Lehmann's bounds on two ¹B₁g levels of He₄H⁷⁺ (centred square, R = 1.25 bohr)

Two electrons move in the continuum around fixed nuclei: He(1), He(2), He(3) and He(4) go round a square, at a distance R from H at its centre, where R = 1.25. In atomic units Ĥ = h₁ + h₂ + 1/r₁₂, with h = −∇²/2 − 1/r_H − 2/r_He(1) − 2/r_He(2) − 2/r_He(3) − 2/r_He(4). Energies omit the nuclear repulsion, 4·2/1.25 + 4·4/1.7678 + 2·4/2.5 ≈ 18.651. The point group is D4h, with H at (0, 0, 0) and He(1) at (1.25, 0, 0) and the others placed by symmetry. In the sector ¹B₁g (transforming like x² − y²), the levels are E₀ ≤ E₁ ≤ …, with each multiplet counted once. Enclose the lowest few together.

Energy bounds are rounded outwards (lower ones and ρ down, upper ones up), and certified gaps are rounded up. The height above E₀ and its percentage come from the printed bounds.

The states of h below −1.72 are counted by the eigenvalues above 1 of its Birman–Schwinger kernel. Expanding that in 1925 Sturmians, with a bound on the rest, shows that eigenvalue number 33 is at most 0.976, so there are only 32: 6×a₁g + 6×eu + 2×b₁g + 3×a₂u + 2×b₂g + 2×eg + b₂u + b₁u + a₂g. Gaussian orbitals |i⟩ approximate those, and eg + 2×eu + a₁g more allow for correlation. Bounds on their residuals prove h ≥ Σ eᵢ|i⟩⟨i| − 1.72(1 − P), where P projects on all 39. These are the main ones used below, with their radius about the centre of charge, their mean inverse distance from each kind of centre (which shows where they sit) and their e:

orbital | √⟨r²⟩ | ⟨1/r_H⟩ | ⟨1/r_He(1)⟩ | e
1a₁g | 1.06 | 1.35 | 0.87 | −6.823
1eu | 1.33 | 0.87 | 0.94 | −5.834
1b₁g | 1.45 | 0.76 | 1.00 | −5.173
2a₁g | 1.44 | 1.32 | 0.80 | −4.368
3a₁g | 2.0 | 0.61 | 0.54 | −3.224
2eu | 2.0 | 0.60 | 0.65 | −2.973
3eu | 2.3 | 0.62 | 0.54 | −2.947
2b₁g | 2.8 | 0.44 | 0.47 | −2.462

Without repulsion a configuration has its bare energy, the sum of its e. A state with an electron outside P is only known to lie above −6.823 − 1.72 = −8.543, a ceiling on every bound from these orbitals. Bazley's projection restores part of the repulsion: by Cauchy–Schwarz, 1/r₁₂ is at least the operator that is (Q r₁₂ Q)⁻¹ on a set Q of configurations and 0 elsewhere, so that replacement lowers every level.

Alone in Q, a configuration is lifted by 1/⟨r₁₂⟩, which is less than its true ⟨1/r₁₂⟩, while the others stay at their bare energies. The lowest few are:

sector | configuration | bare | ⟨r₁₂⟩ | bare + 1/⟨r₁₂⟩ | ⟨1/r₁₂⟩
¹B₁g | 1a₁g 1b₁g | −6.823 − 5.173 = −11.996 | 1.620 | −11.38 | 0.875
¹B₁g | (1eu)² | −5.834 − 5.834 = −11.668 | 1.676 | −11.07 | 0.910
¹B₁g | 1b₁g 2a₁g | −5.173 − 4.368 = −9.541 | 1.814 | −8.99 | 0.798
¹B₁g | 1a₁g 2b₁g | −6.823 − 2.462 = −9.285 | 2.786 | −8.93 | 0.448
¹B₁g | 1eu 2eu | −5.834 − 2.973 = −8.807 | 2.202 | −8.35 | 0.622
¹B₁g | 1eu 3eu | −5.834 − 2.947 = −8.781 | 2.346 | −8.35 | 0.630
¹B₁g | 1b₁g 3a₁g | −5.173 − 3.224 = −8.397 | 2.324 | −7.97 | 0.522

That projection supplies a ρ ≤ Eₙ. Take the lowest n Ritz functions ψ of K correlated Gaussians, with upper bounds λ and residuals r = (Ĥ − λ)ψ. If their matrix of (Ĥ − x)(Ĥ − ρ) has k negative eigenvalues, then at least k levels lie between x and ρ, so Eₙ₋ₖ > x. That is Lehmann's bound. Even with half its kinetic energy, h is certified to stay above −9.5. So with T the electrons' kinetic energy and any s > 0, Ĥ + c ≥ (T + s)/2 for c = 19 + s/2. Dividing the product by Ĥ + c gives a weighted bound, in which (ρ + c)μ takes the place of ‖r‖² when x is near λ, for a certified μ ≥ 2⟨r|(T + s)⁻¹|r⟩. For comparison, "one by one" estimates the gap from applying that to single functions from the top down, each taking as its ρ the better of the result for the level above and Bazley's bound on it.

¹B₁g has 7·2 (a₁g⊗b₁g) + 8·9/2 (eu⊗eu) + 3·1 (a₂u⊗b₂u) + 2·1 (b₂g⊗a₂g) + 3·4/2 (eg⊗eg) = 61 configurations. With Q made from the lowest orbitals:

orbitals | size of Q | E₀ ≥ | E₁ ≥ | E₂ ≥
3 | 1 | −11.996 | −11.072 | −9.541
4 | 2 | −11.432 | −10.818 | −9.541
5 | 3 | −11.426 | −10.791 | −9.285
12 | 7 | −11.422 | −10.764 | −9.285
17 | 15 | −11.415 | −10.747 | −8.917
32 | 41 | −11.413 | −10.734 | −8.909
36 | 51 | −11.413 | −10.727 | −8.909
39 | 61 | −11.411 | −10.714 | −8.906

Take n = 2, ρ = −8.906, s = 5 and c = 21.5. In brackets is each Ritz value's gap to its weighted lower bound, with both rounded outwards:

K | λ₀ | λ₁ | seconds
8 | −11.354 (0.356) | −10.565 (0.492) | 0.6
16 | −11.386 (0.097) | −10.592 (0.196) | 1.4
32 | −11.394 (0.017) | −10.603 (0.031) | 3.9
64 | −11.3954 (0.0024) | −10.6053 (0.0049) | 13
128 | −11.39565 (0.00028) | −10.60559 (0.00054) | 50
256 | −11.395671 (0.000041) | −10.605615 (0.000070) | 190

At K = 256, the certified gaps compare with the estimates from the matrix's diagonal alone:

level | ‖r‖²/(ρ − λ) | unweighted gap | μ(ρ + c)/(ρ − λ) | weighted gap | one by one
E₀ | 0.159/2.489671 ≈ 0.064 | 0.064 | 7.84×10⁻⁶·12.594/2.489671 ≈ 4.0×10⁻⁵ | 0.000041 | 0.00011
E₁ | 0.129/1.699615 ≈ 0.076 | 0.077 | 9.32×10⁻⁶·12.594/1.699615 ≈ 6.9×10⁻⁵ | 0.000070 | 6.9×10⁻⁵

level | leading configurations (uncertified) | best enclosure | height above E₀
E₀ | 1a₁g 1b₁g 70%, (1eu)² 29% | [−11.395712, −11.395671] | —
E₁ | (1eu)² 67%, 1a₁g 1b₁g 28% | [−10.605685, −10.605615] | [0.789986, 0.790097] (±0.0070%)